The 3dπ level of LiH³⁺ at R = 1.2 bohr

An electron in ℝ³ has H = −½Δ − 3/r_A − 1/r_B in atomic units, with A and B fixed 1.2 apart. In ξ = (r_A+r_B)/1.2 and η = (r_B−r_A)/1.2, 3dπ has axial angular momentum m = 1, no node in ξ and one node in η. We enclose the 3dπ eigenvalue E.

Bounds are rounded outwards (lower ones down, upper ones up). Gaps and percentages come from the printed numbers, unless stated otherwise.

At R = 0 the level is the 3d state of charge 4, at −8/9. 2pπ and 3dπ never cross, so at large R they end at −9/8 (n = 2 on A) and −1/2 (n = 3 on A), 3dπ with parabolic numbers n₁ = 0, n₂ = 1. The united-atom series −8/9 − (16/945)R² estimates −0.913, without proof.

With E = −(25/18)p², 2r_Ar_B(H−E) splits into
X = −∂(ξ²−1)∂ + 1/(ξ²−1) + p²(ξ²−1) − 4.8ξ on ξ > 1 and Y = −∂(1−η²)∂ + 1/(1−η²) + p²(1−η²) − 2.4η on |η| < 1.
Let α be X's lowest eigenvalue, and β Y's second. Both grow with p, and they cancel at the p of 3dπ. So any p and λ with α ≥ λ ≥ −β prove E ≥ −(25/18)p², and the reverse inequalities prove the reverse.

For a lower bound take p = 0.81 and λ = −6.4, and put ν = 4.8/2p = 80/27 and x = 1.62(ξ−1). Expand in Laguerre functions, f = √x e^(−x/2) Σ cₖLₖ⁽¹⁾(x), whose squared norms go as the binomials C(k+1,1). X is the diagonal 3.24(k+1) − ν(ν−1) − 4.8, plus D†D with D = x d/dx + x/2 − 53/27, minus 0.81/(x+3.24). D†D is a sum of squares that link neighbouring k. The last term is −1/4 plus more squares, since f²x/(x+3.24) is the minimum of (f−d)² + xd²/3.24 over a second series d with coefficients dₖ. Dropping the squares that reach k ≥ 3 can only lower X + 6.4. It leaves a diagonal tail ≥ 8.49 and this form, exact in the proof and rounded here:
−1.226c₀² + 4.028c₁² + 15.76c₂² + (1.463c₀ + 2c₁)² + 2(0.4630c₁ + 3c₂)² + 0.25(c₀ − d₀)² + 0.5(c₁ − d₁)² + 0.75(c₂ − d₂)² + 0.1543(d₀ − d₁)² + 0.4630(d₁ − d₂)².
Gaussian elimination, here and below on the exact form, gives the pivots 0.404 (d₀), 1.01 (c₀), 1.05 (d₁), 0.428 (c₁), 0.986 (d₂), 16.5 (c₂). Each negative one counts an eigenvalue under λ, and with no negative pivot, α ≥ −6.4.

On series Σ (2l+1)uₗPₗ⁽¹⁾(η) of associated Legendre functions, Y − 6.4 has the form Σ C(l+1,2)[(2l+1)(l²+l−8.8)uₗ² + 2.4(l+2)(uₗ−uₗ₊₁)² + 0.6561(l+2)(l+3)(uₗ−uₗ₊₂)²/(2l+3)]. Dropping the squares that reach l ≥ 6 leaves a tail ≥ 33.2 and this symmetric 5×5 band matrix:
l | diagonal | to l+1 | to l+2 | pivot
1 | −11.63 | −7.2 | −1.575 | −11.6
2 | −0.3763 | −28.8 | −5.624 | 4.08
3 | 249.9 | −72 | −13.12 | 60.5
4 | 1230 | −144 | – | 1021
5 | 3655 | – | – | 3625
With one negative pivot, β ≥ 6.4 and E ≥ −(25/18)(0.81)² ≥ −0.912.

For an upper bound keep every square, but set the coefficients with k ≥ 3 or l ≥ 6 to zero, which can only raise α and β. At p = 0.805, λ = −6.45 and ν = 480/161, X + 6.45 gives
−1.287c₀² + 3.866c₁² + 15.46c₂² + (1.481c₀ + 2c₁)² + 2(0.4814c₁ + 3c₂)² + 3(−0.5186c₂)² + 0.25(c₀ − d₀)² + 0.5(c₁ − d₁)² + 0.75(c₂ − d₂)² + 0.1553(d₀ − d₁)² + 0.4658(d₁ − d₂)² + 0.9317d₂²,
which is about −1.4 at (d₀, c₀, d₁, c₁, d₂, c₂) = (11, 19, −2, −7, 0, 1), so α < −6.45. Y − 6.45 gives Σ C(l+1,2)[(2l+1)(l²+l−8.85)uₗ² + 2.4(l+2)(uₗ−uₗ₊₁)² + 0.648025(l+2)(l+3)(uₗ−uₗ₊₂)²/(2l+3)]:
l | diagonal | to l+1 | to l+2 | pivot
1 | −11.79 | −7.2 | −1.555 | −11.8
2 | −1.196 | −28.8 | −5.555 | 3.20
3 | 247.6 | −72 | −12.96 | 5.40
4 | 1250 | −144 | – | −1440
5 | 3941 | – | – | 4039
With 2 negative pivots, β < 6.45 and E < −0.900.

Keeping N Laguerre and L Legendre terms, and tuning p, gives these bounds on E. The spreads are the distances between the two bounds on α, and on β, at the true p.
N | L | α spread | β spread | lower | upper | gap/(−E) | time
0 | 0 | – | – | −1.58 | none | – | 7 ms
2 | 3 | 0.05 | 0.4 | −0.958 | −0.899 | 6.5% | 7 ms
3 | 5 | 0.0006 | 0.0002 | −0.903036 | −0.902941 | 0.011% | 7 ms
4 | 7 | 3×10⁻⁵ | 1×10⁻⁸ | −0.9029789 | −0.9029746 | 0.00048% | 9 ms
5 | 7 | 4×10⁻⁶ | 1×10⁻⁸ | −0.90297698 | −0.90297653 | 5.0×10⁻⁵% | 7 ms
6 | 7 | 5×10⁻⁷ | 1×10⁻⁸ | −0.902976788 | −0.902976721 | 7.4×10⁻⁶% | 9 ms
The first row, with no squares, solves 4p + 2.4/p − 5.76/p² = 1.45. With long cuts but one whole group of squares omitted, the bound is −1.31 without 2.4(1−η) (45% too low), −1.04 without D†D (15% too low), −0.954 without p²(1−η²) (5.7% too low) and −0.918 without the differences of the dₖ (1.7% too low). The estimate −0.913 was 1.1% too low.

Uncertified, the eigenfunctions of X and Y for 3dπ have ⟨ξ⟩ = 3.233, ⟨ξ²⟩ = 12.17, ⟨η⟩ = −0.054 and ⟨η²⟩ = 0.405. So ⟨1/r_A⟩ = (5/3)(3.233 − 0.054)/(12.17 − 0.405) = 0.450, ⟨1/r_B⟩ = (5/3)(3.233 + 0.054)/(12.17 − 0.405) = 0.466. Their unrounded values give ⟨−½Δ⟩ = 0.914 and, by the virial theorem, dE/dR = −0.0092.

Changing the number of ξ nodes from 0, cuts that reach a gap of 0.01% before rounding give:
level | ξ, η nodes | p | N | L | E
3dπ | 0, 1 | 0.81 | 4 | 5 | [−0.90301, −0.90297]
4dπ | 1, 1 | 0.60 | 5 | 5 | [−0.50512, −0.50510]
5dπ | 2, 1 | 0.48 | 9 | 5 | [−0.32243, −0.32242]
6dπ | 3, 1 | 0.40 | 17 | 5 | [−0.22357, −0.22356]
7dπ | 4, 1 | 0.34 | 29 | 5 | [−0.16410, −0.16409]
Written as −16/(2(n−δ)²), their midpoints have the quantum defects δ ≈ 0.024, 0.020, 0.019, 0.018 and 0.018.